Rydberg blockade on a 15-site patch of the maple-leaf lattice, at detuning Δ = −1

15 atoms sit on a triangular grid of spacing 1 (dots are empty):
 .   .   .   1
   .   2   3   4
 5   6   7   8
   .   .   9  10
 .  11  12  13
   .  14  15   .
A radius of 1.3 blockades 26 pairs. No such pair may be doubly excited. In units of half the Rabi frequency, H = −Σ σˣᵢ − Δk on the allowed configurations, where k counts excited atoms and Δ = −1. Bound the lowest energy E₀.

Bounds, including those on Hψ/ψ, ⟨k⟩ and the cliques' levels, are rounded outwards (lower ones down, upper ones up). Widths come from the printed bounds.

Keeping the blockade only inside the cliques {1,3,4}, {2,6,7}, {5}, {8,9,10}, {11,12,14}, {13,15} enlarges the space, which can only lower the energy. Each clique is then a superatom whose drive grows as √size, with lowest level −(−1 + √(1 + 4×3))/2 > −1.303, −(−1 + √(1 + 4×2))/2 = −1 and −(−1 + √(1 + 4×1))/2 > −0.619, so E₀ ≥ −4×1.303 − 1 − 0.619 = −6.831.

Off-diagonal elements are ≤ 0, so E₀ ≥ min Hψ/ψ for any ψ > 0 (Barta). The N(k) configurations with k excitations leave at most F(k) atoms free to be excited. Take ψ = 0.47ᵏ. Then Hψ/ψ (last column) is lowest for an excited set that leaves the most free:
k | N | such a set | its free atoms | F | −k/0.47 + k − 0.47F ≥
0 | 1 | {} | {1…15} | 15 | −7.05
1 | 15 | {5} | {1,2,3,4,7…15} | 13 | −7.24
2 | 79 | {1,5} | {2,7…15} | 10 | −6.96
3 | 181 | {1,2,5} | {8…15} | 8 | −7.15
4 | 183 | {1,2,5,8} | {11…15} | 5 | −6.87
5 | 72 | {1,2,5,11,15} | {8,9,10} | 3 | −7.05
6 | 9 | {1,2,5,8,11,13} | {} | 0 | −6.77
So this ψ gives E₀ ≥ −7.24. From above, ψ = 0.4ᵏ weights the rows by N×0.16ᵏ ≈ 1, 2.40, 2.02, 0.741, 0.120, 0.00755, 0.000151. The unrounded weights give ⟨k⟩ ≥ 1.460, so E₀ ≤ −(−1 + 2/0.4)⟨k⟩ ≤ −5.84.

Now let ψ be any function of k. Barta gives E₀ ≥ −7.07 if every ratio r(k) = ψ(k+1)/ψ(k) has F(k)r(k) ≤ 7.07 + k − k/r(k−1). Rounding each down:
  r(0) = 7.07/15 → 0.471
  r(1) = (7.07 + 1 − 1/0.471)/13 → 0.457
  r(2) = (7.07 + 2 − 2/0.457)/10 → 0.469
  r(3) = (7.07 + 3 − 3/0.469)/8 → 0.459
  r(4) = (7.07 + 4 − 4/0.459)/5 → 0.471
  r(5) = (7.07 + 5 − 5/0.471)/3 → 0.484
and finally 7.07 + 6 − 6/0.484 ≈ 0.67 ≥ 0. This is a tridiagonal eigenproblem with squared off-diagonals (k+1)F(k) = 15, 26, 30, 32, 25, 18. Rayleigh's upper bound replaces F(k) by its mean (k+1)N(k+1)/N(k), giving 15, 2²×79/15 ≈ 21.1, 3²×181/79 ≈ 20.6, 4²×183/181 ≈ 16.2, 5²×72/183 ≈ 9.84, 6²×9/72 ≈ 4.50.

Or each excited atom brings its own factor:
atoms | neighbours | factor | true occupation ≈
5 | 5: {6} | 0.62 | 0.21
1 | 1: {3,4} | 0.45 | 0.16
11 | 11: {12,14} | 0.49 | 0.17
2 | 2: {3,6,7} | 0.46 | 0.13
4 | 4: {1,3,8} | 0.44 | 0.11
6 | 6: {2,5,7} | 0.39 | 0.08
10 | 10: {8,9,13} | 0.43 | 0.13
14 | 14: {11,12,15} | 0.45 | 0.09
15 | 15: {12,13,14} | 0.49 | 0.13
13 | 13: {9,10,12,15} | 0.45 | 0.08
3 | 3: {1,2,4,7,8} | 0.39 | 0.05
7 | 7: {2,3,6,8,9} | 0.43 | 0.07
8 | 8: {3,4,7,9,10} | 0.45 | 0.07
9 | 9: {7,8,10,12,13} | 0.4 | 0.07
12 | 12: {9,11,13,14,15} | 0.32 | 0.05
Of the 540 configurations, none is worse than the first of these three:
  {3,6,9,11,15} excited, none free: 5 − 2/0.39 − 1/0.4 − 2/0.49 ≥ −6.710
  {1,2,8,13,14} excited, {5} free: 5 − 4/0.45 − 1/0.46 − 0.62 ≥ −6.683
  {1,2,5,8,13,14} excited, none free: 6 − 4/0.45 − 1/0.46 − 1/0.62 ≥ −6.676
So E₀ ≥ −6.710, against −7.24 with one factor.

Barta's and Rayleigh's bounds, each optimized separately, with parameters counted after symmetry and widths relative to the 5.9388 that driving provably gains:
  ψ(k), from the two tridiagonal eigenvalues (6 parameters): [−7.0650, −5.8489], 20%
  a factor per excited atom (15 parameters): [−6.6649, −5.9302], 12%
  × a function of k (20 parameters): [−6.3472, −5.9321], 7.0%
  × a factor per free atom (32 parameters, 0.2 s): [−5.9768, −5.9387], 0.64%
  × pair factors at distance 2 in the blockade graph (54 parameters, 0.6 s): [−5.9570, −5.9387], 0.31%
  eigenvector (all 540 configurations): [−5.9389, −5.9388]

Eigenvectors also give E₀ ≥ −5.5585 at Δ = −1.25 and −6.3612 at −0.75. By concavity in Δ, the ground state's ⟨k⟩ lies between 4(5.9388 − 5.5585) = 1.5212 and 4(6.3612 − 5.9388) = 1.6896.